Ten pairs in 30 random-matrix levels, with a separable coupling

A grain has 30 twofold levels at ε₁, …, ε₃₀ = 0, 1.8, 2.9, 3.7, 4.8, 5.7, 6.4, 7.4, 8.1, 9.2, 9.5, 10.8, 11.3, 13.1, 14, 15.4, 15.9, 17, 17.2, 18.8, 20, 20.5, 21.3, 21.8, 23.4, 24.3, 26, 26.3, 28.5, 29. With b_i† creating a pair in level i and n_i = b_i†b_i = 0 or 1, H = Σ 2ε_i n_i − Σ G_ij b_i†b_j, where G_ij = 1.2·ij/900. Bound the lowest energy E of 20 electrons that are all paired (3.0×10⁷ states).

Bounds are rounded outwards (lower ones down, upper ones up). Gaps come from the printed numbers.

The best single filling of ten levels gives E ≤ 100 − 77/150 ≤ 99.487. Second-order perturbation theory lowers that by 0.147²/0.572 + 0.16²/3.14 + 0.173²/4.108 + 0.132²/2.75 + … (200 terms) ≈ 0.309, to 99.178, which the bounds below show to be over E. ⟨H⟩ is linear in the positive matrix P_ij = ⟨b_i†b_j⟩ of trace 10, and a single pair's energies are ≥ −0.01, 3.59, 5.77, 7.36, …, so E ≥ 10·(−0.01) = −0.10. Yang's cap of 10·21/30 = 7 on P's eigenvalues gives E ≥ 7·(−0.01) + 3·3.59 ≥ 10.70.

Projected BCS gives E ≤ 98.744, a gain of 0.743 on the single filling, and gaps are shares of that. Minimizing ⟨H⟩ under more and more conditions that every state obeys (⪰ 0 marks a Gram matrix) gives lower bounds:
(1) P ⪰ 0, ⟨n_i⟩ ≤ 1 and Σ⟨n_i⟩ = 10 (465 moments, 0.3 s): E ≥ 90.531, gap 1105%. This optimum has |P(1,2)| = 1.00, above √((1 − ⟨n₁⟩)(1 − ⟨n₂⟩)) = √((1 − 1.00)(1 − 1.00)), which (2) forbids.
(2) Holes, ⟨b_i b_j†⟩ ⪰ 0 (465 moments, 0.3 s): E ≥ 98.589, gap 21%.
(3) Positive density matrices for all 435 sets of two levels (900 moments, 2 s): E ≥ 98.589, no gain to these digits.
(4) ⟨n_i n_j⟩ ⪰ 0 and Σ_j ⟨n_i n_j⟩ = 10⟨n_i⟩ (900 moments, 2 s): E ≥ 98.609, gap 18%. This optimum violates (5), with the eigenvalue −0.013 at k = 11.
(5) The 60 matrices ⟨m b_i†b_j + (1 − m) b_j b_i†⟩ ⪰ 0, with m = n_k or 1 − n_k and i, j ≠ k (900 moments, 5 s): E ≥ 98.612, gap 18%.
At (5), dropping (2) gives 98.610, (3) gives 98.589 and (4) gives 98.609.

Some of the moments at some of these optima (uncertified), beside the trial states':
optimum | (1) | (2) | (4) | (5) | projected BCS
⟨n₁⟩ | 1.00 | 1.00 | 1.00 | 1.00 | 1.00
⟨n₇⟩ | 1.00 | 0.99 | 0.99 | 0.99 | 0.99
⟨n₈⟩ | 1.00 | 0.97 | 0.98 | 0.98 | 0.98
⟨n₉⟩ | 1.00 | 0.93 | 0.95 | 0.95 | 0.95
⟨n₁₀⟩ | 0.28 | 0.68 | 0.69 | 0.69 | 0.79
⟨n₁₁⟩ | 0.23 | 0.28 | 0.25 | 0.24 | 0.17
⟨n₁₂⟩ | 0.09 | 0.04 | 0.04 | 0.04 | 0.03
⟨n₁₃⟩ | 0.08 | 0.03 | 0.03 | 0.03 | 0.02
⟨n₁₄⟩ | 0.04 | 0.01 | 0.01 | 0.01 | 0.01
⟨n₃₀⟩ | 0.01 | 0.003 | 0.003 | 0.003 | 0.002
P(10,1) | 0.53 | 0.002 | 0.002 | 0.002 | 0.002
P(10,9) | 0.53 | 0.14 | 0.10 | 0.10 | 0.10
P(10,11) | 0.26 | 0.43 | 0.40 | 0.39 | 0.30
P(10,12) | 0.16 | 0.15 | 0.14 | 0.15 | 0.14
P(10,30) | 0.06 | 0.03 | 0.03 | 0.03 | 0.04
P's top eigenvalue | 10.00 | 1.42 | 1.32 | 1.32 | 1.29

So E is 98.612 to 98.744, with the lower bound from step (5), whose own certificate isn't printed. Other sectors are bounded by separate runs of step (5) and of the trial states. With levels 10 and 11 blocked by single electrons (energy 9.2 + 9.5) and nine pairs in the rest, the total is 99.590 to 99.599. Breaking that pair changes the energy by 0.846 to 0.987, against 0.3 without interaction. With levels 9 and 11 blocked by single electrons (energy 8.1 + 9.5) and nine pairs in the rest, the total is 100.571 to 100.593. Breaking that pair changes the energy by 1.827 to 1.981, against 1.4 without interaction.